Interstitial ordering on the stretched diamond lattice, with a hard core, V₂, V₃ and V₄

The infinite stretched diamond lattice has sites (0,0,0), (1,1,1), repeated with periods (2,2,0), (2,−2,0) and (2,0,2), with metric R² = x² + y² + 3z². Each site has an occupation n = 0 or 1, and H = Σ V nᵢnⱼ, counting each pair once, with couplings labelled by symmetry class. No two particles may form a pair of class 1. The particles model guest atoms in the octahedral holes of an anatase framework, ignoring any lower symmetry of the host.

class | R² | example | pairs per site
1 | 5 | (0,0,0) to (1,1,1) | 2
2 | 8 | (0,0,0) to (2,2,0) | 2
3 | 13 | (0,0,0) to (−3,1,1) | 4
4 | 16 | (0,0,0) to (2,0,2), Δz = ±2 | 4

Bound the least energy per site E₀ at each filling θ from 0 to close packing, for (V₂, V₃, V₄) = (4, 2, 1), (10, 5, 6), (4, 2, 3), (5, 4, 1) and (8, 1, 5).

With spatial averages θ = ⟨n⟩ and P = ⟨nᵢnⱼ⟩, the energy per site is E = 2V₂P₂ + 4V₃P₃ + 4V₄P₄. An inequality that holds in every state of a small cluster can be averaged over all the cluster's symmetry images. That makes it a linear constraint on these moments in any configuration, periodic or not. Below, a, b, c, … are the values on a cluster's sites, in order, and brackets give the classes of their pairs. Coexisting domains of two structures attain the chord between their points (θ, E). Kanamori's method proves a chord to be E₀ by writing E minus the chord as a sum of nonnegative terms.

For (4, 2, 1), E = 8P₂ + 8P₃ + 4P₄. A search of periodic cells suggests these structures, with moments (θ, P₂, P₃, P₄):
I: the empty lattice; (0, 0, 0, 0); E = 0
II: particles only where 3x + z ≡ 0 mod 12 (12-site cell); (1/6, 0, 0, 0); E = 0
III: particles only where y ≡ 1 mod 4 (4-site cell); (1/4, 0, 0, 1/8); E = 1/2
IV: particles only where y ≡ 0 mod 3 (6-site cell); (1/3, 0, 1/6, 1/6); E = 2
V: particles only where x ≡ 0 mod 2 (2-site cell); (1/2, 1/2, 0, 1/2); E = 6

Chord I–II is exact, as E = 8P₂ + 8P₃ + 4P₄ ≥ 0.
On the 6-site cluster a (0,0,0), b (−2,2,0), c (−1,−1,1), d (1,1,1), e (−2,0,2), f (0,2,2) [ac, ad, ce, df excluded; ab, cd, ef in class 2; bc, bd, cf, de in 3; ae, af, be, bf in 4], the integer N = a+b+c+d+e+f has ⟨N⟩ = 6θ and ⟨N²⟩ = 6θ + 6P₂ + 8P₃ + 8P₄, so (N−1)(N−2) ≥ 0 gives L₁ = 1 − 6θ + 3P₂ + 4P₃ + 4P₄ ≥ 0.
Chord II–III is exact, as E − (6θ − 1) = L₁ + 5P₂ + 4P₃ ≥ 0.
On the tetrahedron a (0,0,0), b (2,2,0), c (3,−1,1), d (1,1,1) [ad, bd excluded; ab, cd in 2; ac, bc in 3], N = a+b+c+d has ⟨N⟩ = 4θ and ⟨N²⟩ = 4θ + 4P₂ + 4P₃, so (N−1)(N−2) ≥ 0 gives L₂ = 1 − 4θ + 2P₂ + 2P₃ ≥ 0.
On a (0,0,0), b (−1,−1,1), c (1,1,1), d (2,0,2), e (0,2,2) [ab, ac, cd, ce excluded; bc, de in 2; bd, be in 3; ad, ae in 4], N = a+b+c+d+e has ⟨N⟩ = 5θ and ⟨N²⟩ = 5θ + 4P₂ + 4P₃ + 4P₄, so (N−1)(N−2) ≥ 0 gives L₃ = 1 − 5θ + 2P₂ + 2P₃ + 2P₄ ≥ 0.
Chord III–IV is exact, as E − (18θ − 4) = 2L₂ + 2L₃ ≥ 0.
On the tetrahedron a (−1,1,−1), b (0,0,0), c (2,2,0), d (1,1,1) [ab, bd, cd excluded; bc in 2; ac in 3; ad in 4], N = a+b+c+d has ⟨N⟩ = 4θ and ⟨N²⟩ = 4θ + 2P₂ + 2P₃ + 2P₄, so (N−1)(N−2) ≥ 0 gives L₄ = 1 − 4θ + P₂ + P₃ + P₄ ≥ 0.
Chord IV–V is exact, as E − (24θ − 6) = 2L₂ + 4L₄ ≥ 0.
On (0,0,0), (1,1,1) [excluded], L₅ = ⟨(1−a)(1−b)⟩ = 1 − 2θ ≥ 0.
Also 1/2 − θ = (1/2)L₅, so V is close-packed.

So at chemical potential μ the ground state has θ = 1/6 for 0 < μ < 6, θ = 1/4 for 6 < μ < 18 and θ = 1/3 for 18 < μ < 24. A linear program at fixed θ also bounds E₀, starting from the range that the one-site moment leaves each term alone (Fréchet's inequalities). The table gives its bound at the θ of II, III, IV and V as larger clusters are admitted, and the worst gap there, relative to |E| = 6 of V.

θ | 1/6 | 1/4 | 1/3 | 1/2 | gap
each term alone (Fréchet) | 0 | 0 | 0 | 0 | 100%
plus L on ≤ 2 sites | 0 | 0 | 0 | 0 | 100%
plus L on ≤ 4 sites | 0 | 0 | 2 | 6 | 8.3%
plus L on ≤ 5 sites | 0 | 1/2 | 2 | 6 | 0
plus L on ≤ 6 sites | 0 | 1/2 | 2 | 6 | 0

For (10, 5, 6), E = 20P₂ + 20P₃ + 24P₄. The candidates are:
I: θ = 0, E = 0
II: θ = 1/6, E = 0
VI: particles only where 2x + z ≡ 0 mod 5 (10-site cell); (1/5, 0, 1/20, 0); E = 1
VII: particles only where 3x + z ≡ 0 mod 8 (8-site cell); (1/4, 0, 1/16, 1/16); E = 11/4
VIII: particles only where z ≡ 0 mod 3 (6-site cell); (1/3, 1/3, 0, 0); E = 20/3
V: θ = 1/2, E = 22

Chord I–II is exact, as E = 20P₂ + 20P₃ + 24P₄ ≥ 0.
Chord II–VI is exact, as E − (30θ − 5) = 5L₁ + 5P₂ + 4P₄ ≥ 0.
On a (0,0,0), b (2,2,0), c (1,1,1), d (2,0,2), e (0,2,2) [ac, bc, cd, ce excluded; ab, de in 2; ad, ae, bd, be in 4], N = a+b+c+d+e has ⟨N⟩ = 5θ and ⟨N²⟩ = 5θ + 4P₂ + 8P₄, so (N−1)(N−2) ≥ 0 gives L₆ = 1 − 5θ + 2P₂ + 4P₄ ≥ 0.
Chord VI–VII is exact, as E − (35θ − 6) = 5L₁ + L₆ + 3P₂ ≥ 0.
Chord VII–VIII is exact, as E − (47θ − 9) = 2L₁ + 6L₃ + L₆ ≥ 0.
On (0,0,0), (−2,2,0), (1,1,1) [ac excluded; ab in 2; bc in 3], (a−b+c)(a−b+c−1) ≥ 0 gives L₇ = θ − P₂ − P₃ ≥ 0.
Chord VIII–V is exact, as E − (92θ − 24) = 24L₄ + 4L₇ ≥ 0.
So θ = 1/6 for 0 < μ < 30, θ = 1/5 for 30 < μ < 35, θ = 1/4 for 35 < μ < 47 and θ = 1/3 for 47 < μ < 92. At θ = 1/2 the linear program's bound, with Fréchet's inequalities always kept, drops from 22 to 16 without L₄ and 41/2 without L₇. No other single L matters there.

For (4, 2, 3), E = 8P₂ + 8P₃ + 12P₄. The candidates are:
I: θ = 0, E = 0
II: θ = 1/6, E = 0
VI: θ = 1/5, E = 2/5
VIII: θ = 1/3, E = 8/3
V: θ = 1/2, E = 10

Chord I–II is exact, as E = 8P₂ + 8P₃ + 12P₄ ≥ 0.
Chord II–VI is exact, as E − (12θ − 2) = 2L₁ + 2P₂ + 4P₄ ≥ 0.
Chord VI–VIII is exact, as E − (17θ − 3) = 2L₁ + L₆ ≥ 0.
Chord VIII–V is exact, as E − (44θ − 12) = 12L₄ + 4L₇ ≥ 0.
So θ = 1/6 for 0 < μ < 12, θ = 1/5 for 12 < μ < 17 and θ = 1/3 for 17 < μ < 44. At θ = 1/2 the linear program's bound drops from 10 to 7 without L₄ and 17/2 without L₇. No other single L matters there.

For (5, 4, 1), E = 10P₂ + 16P₃ + 4P₄. The candidates are:
I: θ = 0, E = 0
II: θ = 1/6, E = 0
III: θ = 1/4, E = 1/2
IX: particles only where 2x + z ≡ 1, 3, 5 mod 8 (8-site cell); (3/8, 1/4, 0, 1/4); E = 7/2
V: θ = 1/2, E = 7

Chord I–II is exact, as E = 10P₂ + 16P₃ + 4P₄ ≥ 0.
Chord II–III is exact, as E − (6θ − 1) = L₁ + 7P₂ + 12P₃ ≥ 0.
On a (0,0,0), b (−2,2,0), c (−1,−1,1), d (1,1,1), e (−2,0,2), f (0,2,2), add these lines, whose means follow the arrows:
  −2(a + b + e + f) − 3(c + d) → −14θ
  3cd + ab + ef → 5P₂
  2(bc + bd + cf + de) → 8P₃
  ae + af + be + bf → 4P₄
Over 26 allowed states the least sum is −3, so L₈ = 3 − 14θ + 5P₂ + 8P₃ + 4P₄ ≥ 0.
Chord III–IX is exact, as E − (24θ − 11/2) = (5/2)L₂ + L₈ + 3P₃ ≥ 0.
Chord IX–V is exact, as E − (28θ − 7) = 3L₂ + 4L₄ + 6P₃ ≥ 0.
So θ = 1/6 for 0 < μ < 6, θ = 1/4 for 6 < μ < 24 and θ = 3/8 for 24 < μ < 28. At θ = 1/2 the linear program's bound drops from 7 to 13/2 without L₄. No other single L matters there.

For (8, 1, 5), E = 16P₂ + 4P₃ + 20P₄. The candidates are:
I: θ = 0, E = 0
II: θ = 1/6, E = 0
VI: θ = 1/5, E = 1/5
VII: θ = 1/4, E = 3/2
IV: θ = 1/3, E = 4
X: particles only at (2,−2,0), (0,0,0), (5,1,1), (3,3,1), (0,−2,2), (1,3,3), with periods (2,0,2), (6,0,−2), (0,8,0) (16-site cell); (3/8, 1/8, 5/32, 7/32); E = 7
XI: particles only at (0,−2,−2), (1,3,−1), (1,7,−1), (−2,−2,0), (0,0,0), (−2,2,0), (1,−3,1), (3,3,1), (1,5,1), (−1,7,1), (3,7,1), (−2,0,2), (2,0,2), (0,2,2), (−1,−3,3), (−1,5,3), (3,5,3), (1,7,3), (0,0,4), (1,5,5), with periods (8,0,0), (4,0,4), (4,12,0) (48-site cell); (5/12, 1/4, 1/8, 7/24); E = 31/3
V: θ = 1/2, E = 18

Chord I–II is exact, as E = 16P₂ + 4P₃ + 20P₄ ≥ 0.
Chord II–VI is exact, as E − (6θ − 1) = L₁ + 13P₂ + 16P₄ ≥ 0.
Chord VI–VII is exact, as E − (26θ − 5) = L₁ + 4L₆ + 5P₂ ≥ 0.
Chord VII–IV is exact, as E − (30θ − 6) = 2L₃ + 4L₆ + 4P₂ ≥ 0.
On (0,0,0), (1,1,1), (−2,0,2) [ab excluded; bc in 3; ac in 4], (a+b−c)(a+b−c−1) ≥ 0 gives L₉ = θ − P₃ − P₄ ≥ 0.
On the sites of L₆, N = a+b+2c+d+e has ⟨N⟩ = 6θ and ⟨N²⟩ = 8θ + 4P₂ + 8P₄, so (N−2)(N−3) ≥ 0 gives L₁₀ = 3 − 11θ + 2P₂ + 4P₄ ≥ 0.
Chord IV–X is exact, as E − (72θ − 20) = 8L₄ + 4L₉ + 4L₁₀ ≥ 0.
On a (0,−2,−2), b (−2,0,−2), c (2,0,−2), d (0,2,−2), e (1,−1,−1), f (−1,1,−1), g (−2,−2,0), k (2,−2,0), l (0,0,0), m (−2,2,0), o (2,2,0), p (−1,−1,1), r (1,1,1), s (0,−2,2), t (−2,0,2), u (2,0,2), v (0,2,2), add:
  −2(a + b + c + d + s + t + u + v) − 3(e + f + p + r) − 6l → −34θ
  ac + bd + st + uv → 4P₂
  −(eg + eo + fg + fo + kp + kr + mp + mr) → −8P₃
  ak + al + bl + bm + ck + cl + dl + dm + gs + gt + ls + lt + lu + lv + ou + ov − (ag + bg + co + do + ks + ku + mt + mv) → 8P₄
Over 10,657 allowed states the least sum is −12, so L₁₁ = 6 − 17θ + 2P₂ − 4P₃ + 4P₄ ≥ 0.
Chord X–XI is not proved: E − (80θ − 116/5) = (56/5)L₄ + (4/5)L₉ + (4/5)L₁₀ + (8/5)L₁₁ ≥ 0 falls 1/5 short, at moments (2/5, 1/5, 3/20, 1/4) for which no structure was found.
Chord XI–V is not proved: E − (92θ − 256/9) = (208/9)L₄ + (80/9)L₇ + (20/3)L₉ + (8/9)L₁₁ ≥ 0 falls 4/9 short, at moments (4/9, 1/3, 1/9, 1/3) for which no structure was found.
So θ = 1/6 for 0 < μ < 6, θ = 1/5 for 6 < μ < 26, θ = 1/4 for 26 < μ < 30 and θ = 1/3 for 30 < μ < 72. This leaves out the structures next to an unproved chord. At θ = 1/2 the linear program's bound drops from 18 to 31/2 without L₄, 17 without L₇ and 17 without L₉. No other single L matters there.

The searches whose results were kept took 2 s.